Certifying the spin gap of a heptagonal bipyramid in the Hubbard model

The nine sites have one orbital each, and the 21 bonds are 1–2–…–8, 1–7, 1–8, 1–9, 2–8, 2–9, 3–8, 3–9, 4–8, 4–9, 5–8, 5–9, 6–8, 6–9 and 7–9. The Hamiltonian is H = −t Σ hᵢⱼ + U Σ nᵢ↑nᵢ↓, where hᵢⱼ = Σσ (c†ᵢσ cⱼσ + h.c.) hops along a bond. Here t = 1 and U = 3, so energies are in units of t.

For 11 electrons in this finite lattice model, E(S) is the lowest energy with total spin S. Which spin lies lowest, and by how much?

Bounds are rounded outwards (lower ones down, upper ones up). Gaps and percentages come from the rounded numbers.

The one-electron levels are −4.873, −1.247 (twice), 0, 0.445 (twice), 1.802 (twice) and 2.873, so 11 free electrons leave an open shell, with three in the two orbitals at 0.445.

S | multiplets | free electrons | E(S) ≤ (numerical eigenvector)
1/2 | 6,048 | −13.40 | −4.300
3/2 | 3,780 | −12.04 | −3.604
5/2 | 720 | −10.24 | −2.345
7/2 | 36 | −6.12 | −0.119

The trial states suggest Δ = E(3/2) − E(1/2) ≈ 0.696, but a positive lower bound on Δ needs a lower bound on E(3/2) above −4.300. We minimize ⟨H⟩ over moments for which ⟨A†B⟩ is a positive semidefinite matrix, and verify the dual solution in interval arithmetic. The sector enters as ⟨A†Z⟩ = 0 for Z = Σnᵢ − 11 and the total Sᶻ − S and S⁺, which annihilate a multiplet's top state. Moments are averaged over the 28 permutations of the sites that preserve H. Rung 0 draws A and B from 1, cᵢσ, nᵢ, nᵢ↑nᵢ↓, cᵢ↑cᵢ↓ and the spins Sᵢ, and each later rung adds a family, all together with adjoints, spin-rotated images and i ↔ j.

rung | added | moments | seconds | E(1/2) ≥ | E(3/2) ≥ | Δ ≥ | Δ ≤
0 | – | 59 and 59 | 0.1 | −7.399 | −6.042 | −1.742 | 3.795
1 | nᵢ↓cᵢ↑ on the 9 sites | 81 and 81 | 0.1 | −5.321 | −4.509 | −0.209 | 1.717
2 | Sᶻᵢcⱼ↑ + S⁻ᵢcⱼ↓ on the 21 bonds | 225 and 225 | 0.4 | −4.860 | −4.088 | 0.212 | 1.256
3 | Sᶻᵢcₖ↑ + S⁻ᵢcₖ↓ on the 15 pairs i, k two bonds apart | 430 and 430 | 1.6 | −4.566 | −3.893 | 0.407 | 0.962
4 | c†ⱼ↓cᵢ↑cᵢ↓ on the 21 bonds | 695 and 695 | 3.7 | −4.555 | −3.852 | 0.448 | 0.951
5 | c†c and cc on all 36 pairs (the D, Q and G conditions) | 860 and 860 | 7.3 | −4.472 | −3.729 | 0.571 | 0.868
6 | nᵢcⱼ↑ on the 21 bonds | 1175 and 1175 | 18 | −4.463 | −3.717 | 0.583 | 0.859

Rung 2 is the first to prove Δ > 0, and the last bracket is 40% as wide as the expected gap. For the other spins, rung 1 without the condition on S⁺ gives E(S) ≥ −2.914 for all S ≥ 5/2. So the ground state is a doublet, and these bounds put every other spin at least 0.583 higher. The differences of each rung's two lower bounds, 0.812, 0.772, 0.673, 0.703, 0.743 and 0.746 from rung 1 on, are only estimates. At rung 6, a rotation-invariant mixture with only ⟨S²⟩ ≥ 15/4 has 538 moments and gives E(3/2) ≥ −4.072, a loss of 0.355. Keeping Sᶻ = 3/2 but dropping the condition on S⁺ gives −3.717, with no loss at these digits.

Some uncertified moments at rung 6, beside the symmetry-averaged trial states', are:

moment | S = 1/2, optimum | S = 1/2, trial | S = 3/2, optimum | S = 3/2, trial
⟨Sᶻ₁⟩ | 0.072 | 0.073 | 0.212 | 0.219
⟨Sᶻ₈⟩ | −0.001 | −0.006 | 0.009 | −0.016
⟨h₁₂⟩ | 0.801 | 0.822 | 0.639 | 0.647
⟨h₁₈⟩ | 0.485 | 0.485 | 0.483 | 0.487
electrons per orbital at −1.247 | 1.927 | 1.936 | 1.909 | 1.919
electrons per orbital at 0.000 | 1.926 | 1.949 | 1.872 | 1.951
electrons per orbital at 0.445 | 1.411 | 1.441 | 1.064 | 1.025
electrons per orbital at 1.802 | 0.160 | 0.118 | 0.547 | 0.549
electrons per orbital at 2.873 | 0.092 | 0.080 | 0.100 | 0.077

For other values of U the first rungs give these lower bounds on Δ.

U | E(1/2) ≤ | E(3/2) ≤ | difference | rung 1 | rung 2 | rung 3 | rung 4 | rung 5 | rung 6
−8 | −46.230 | −40.479 | 5.751 | 3.899 | 4.126 | 4.350 | 4.419 | 5.049 | 5.110
−2 | −20.515 | −18.458 | 2.057 | 1.400 | 1.538 | 1.633 | 1.673 | 1.986 | 1.996
1 | −10.165 | −9.069 | 1.096 | 0.886 | 0.990 | 1.038 | 1.049 | 1.082 | 1.084
2 | −7.138 | −6.258 | 0.880 | 0.291 | 0.573 | 0.704 | 0.734 | 0.823 | 0.831
4 | −1.630 | −1.088 | 0.542 | −0.618 | −0.076 | 0.158 | 0.204 | 0.335 | 0.352
8 | 7.890 | 8.073 | 0.183 | −1.499 | −0.680 | −0.415 | −0.372 | −0.278 | −0.237
16 | 24.705 | 24.832 | 0.127 | −1.804 | −0.859 | −0.589 | −0.555 | −0.471 | −0.409